Freezing one spin at a time: a lower bound for the dication of dodecahexaene in the Hubbard model

The neutral parent is C₁₂H₁₄, with the SMILES C=CC=CC=CC=CC=CC=C. Its 12 carbons, numbered in that order, have one π orbital each, and the 11 bonds are 1–2–…–12. The Hamiltonian is H = −t Σ hᵢⱼ + U Σ nᵢ↑nᵢ↓, where hᵢⱼ = Σσ (c†ᵢσ cⱼσ + h.c.) hops along a bond. Here t = 1 and U = 3, so energies are in units of t.

We bound E₀, the lowest energy of this finite lattice model with 10 π electrons, from below using only 12×12 matrices.

Bounds are rounded outwards (lower ones down, upper ones up), unless marked “about”. Gaps and percentages come from the printed numbers.

The Hückel levels are ±1.942, ±1.771, ±1.497, ±1.136, ±0.709 and ±0.241, so 10 free electrons close a shell below a gap of 0.468. Minimizing the one-body part and the interaction separately gives about −14.11. From above, the best determinant found, which breaks spin symmetry with |n↑ − n↓| up to 0.69, gives −8.127 and a Lanczos vector of spin 0 over 627,264 determinants gives E₀ ≤ −9.513, a correlation energy of 1.386.

Every multiplet has a state with five electrons of each spin. Write H = H↑ + H↓, where H↑ has the up spins' one-body terms and half of the interaction. The down electrons don't move in H↑ (a Falicov–Kimball model), so its minimum is found by freezing them on five atoms, raising those by 1.5, and filling the lowest five levels. H↓ has the same minimum. There are 792 patterns, in 396 symmetry classes, and all were bounded in interval arithmetic in 0.03 s. These are the lowest eight and the highest two. A bond is cut if just one of its ends holds a frozen electron.

frozen on | equivalent patterns | bonds cut | moving electrons there | energy ≥
{1, 3, 5, 10, 12} | 2 | 8 | 0.88 | −5.1302
{1, 3, 6, 10, 12} | 2 | 8 | 0.86 | −5.1207
{1, 3, 6, 8, 12} | 2 | 8 | 0.85 | −5.1130
{1, 3, 5, 8, 12} | 2 | 8 | 0.86 | −5.1093
{1, 3, 4, 10, 12} | 2 | 6 | 0.82 | −5.1033
{1, 3, 4, 6, 12} | 2 | 6 | 0.81 | −5.1011
{1, 3, 5, 6, 12} | 2 | 6 | 0.84 | −5.0889
{1, 3, 4, 8, 12} | 2 | 6 | 0.82 | −5.0881
{4, 5, 6, 7, 8} | 2 | 2 | 1.25 | −4.5395
{2, 3, 4, 5, 6} | 2 | 2 | 1.27 | −4.5281

With {1, 3, 5, 10, 12} frozen, the filled levels are −1.743, −1.232, −1.028, −0.714 and −0.414, and the next is 0.313. Before rounding, the filled levels add up to the table's first energy, so E₀ ≥ 2×(−5.1302) = −10.2604. That closes 84% of the distance from −14.11 to the upper bound and leaves 54% of the correlation energy.

Nothing yet makes the frozen and the moving electrons share one density, as the two spins do at Sᶻ = 0 in any multiplet. Adding Σ wᵢ(nᵢ↑ − nᵢ↓) to H↑ and subtracting it from H↓ leaves H unchanged, and keeps the halves mirror images. A moving electron now pays wᵢ and a frozen one −wᵢ. The table gives mean densities per spin and atom for the pattern above, each rounded on its own, and tuned values of w, with w₁ = 0.

equivalent atoms | frozen | moving | trial state | w
1, 12 | 1 | 0.14 | 0.42 | 0
2, 11 | 0 | 0.73 | 0.44 | 0.13
3, 10 | 1 | 0.19 | 0.39 | 0.07
4, 9 | 0 | 0.62 | 0.43 | 0.1
5, 8 | 1/2 | 0.33 | 0.40 | 0.08
6, 7 | 0 | 0.49 | 0.42 | 0.08

lowest patterns now | bonds cut | filled levels' sum ≥ | Σw over the pattern | energy ≥
{2, 5, 7, 8, 10} | 8 | −4.5143 | 0.44 | −4.9543
{1, 2, 4, 6, 11} | 7 | −4.5127 | 0.44 | −4.9527
{3, 5, 6, 8, 10} | 8 | −4.5662 | 0.38 | −4.9462
{1, 3, 4, 6, 11} | 7 | −4.5661 | 0.38 | −4.9461
{2, 3, 5, 8, 10} | 8 | −4.5147 | 0.43 | −4.9447
{1, 3, 4, 6, 8} | 7 | −4.6136 | 0.33 | −4.9436

So E₀ ≥ 2×(−4.9543) = −9.9086, and the gap shrinks by 47%, to 29% of the correlation energy. For other U and electron numbers N the same steps give:

U | N | a lowest pattern at w = 0 | bonds cut | E₀ ≥ | with tuned w | E₀ ≤ (determinant)
−4 | 10 | {2, 4, 6, 9, 11} | 10 | −27.163 | −26.875 | −24.808
0.5 | 10 | {1, 3, 5, 10, 12} | 8 | −13.255 | −13.138 | −13.055
2 | 10 | {1, 3, 5, 10, 12} | 8 | −11.248 | −10.932 | −9.918
4 | 10 | {1, 3, 4, 6, 12} | 6 | −9.490 | −9.119 | −6.819
8 | 10 | {1, 3, 4, 8, 12} | 6 | −7.908 | −7.551 | −4.619
16 | 10 | {1, 2, 4, 5, 12} | 4 | −6.964 | −6.752 | −3.911
3 | 8 | {1, 4, 9, 12} | 6 | −10.748 | −10.333 | −8.804
3 | 12 | {1, 3, 5, 7, 9, 11} | 11 | −8.722 | −8.722 | −6.601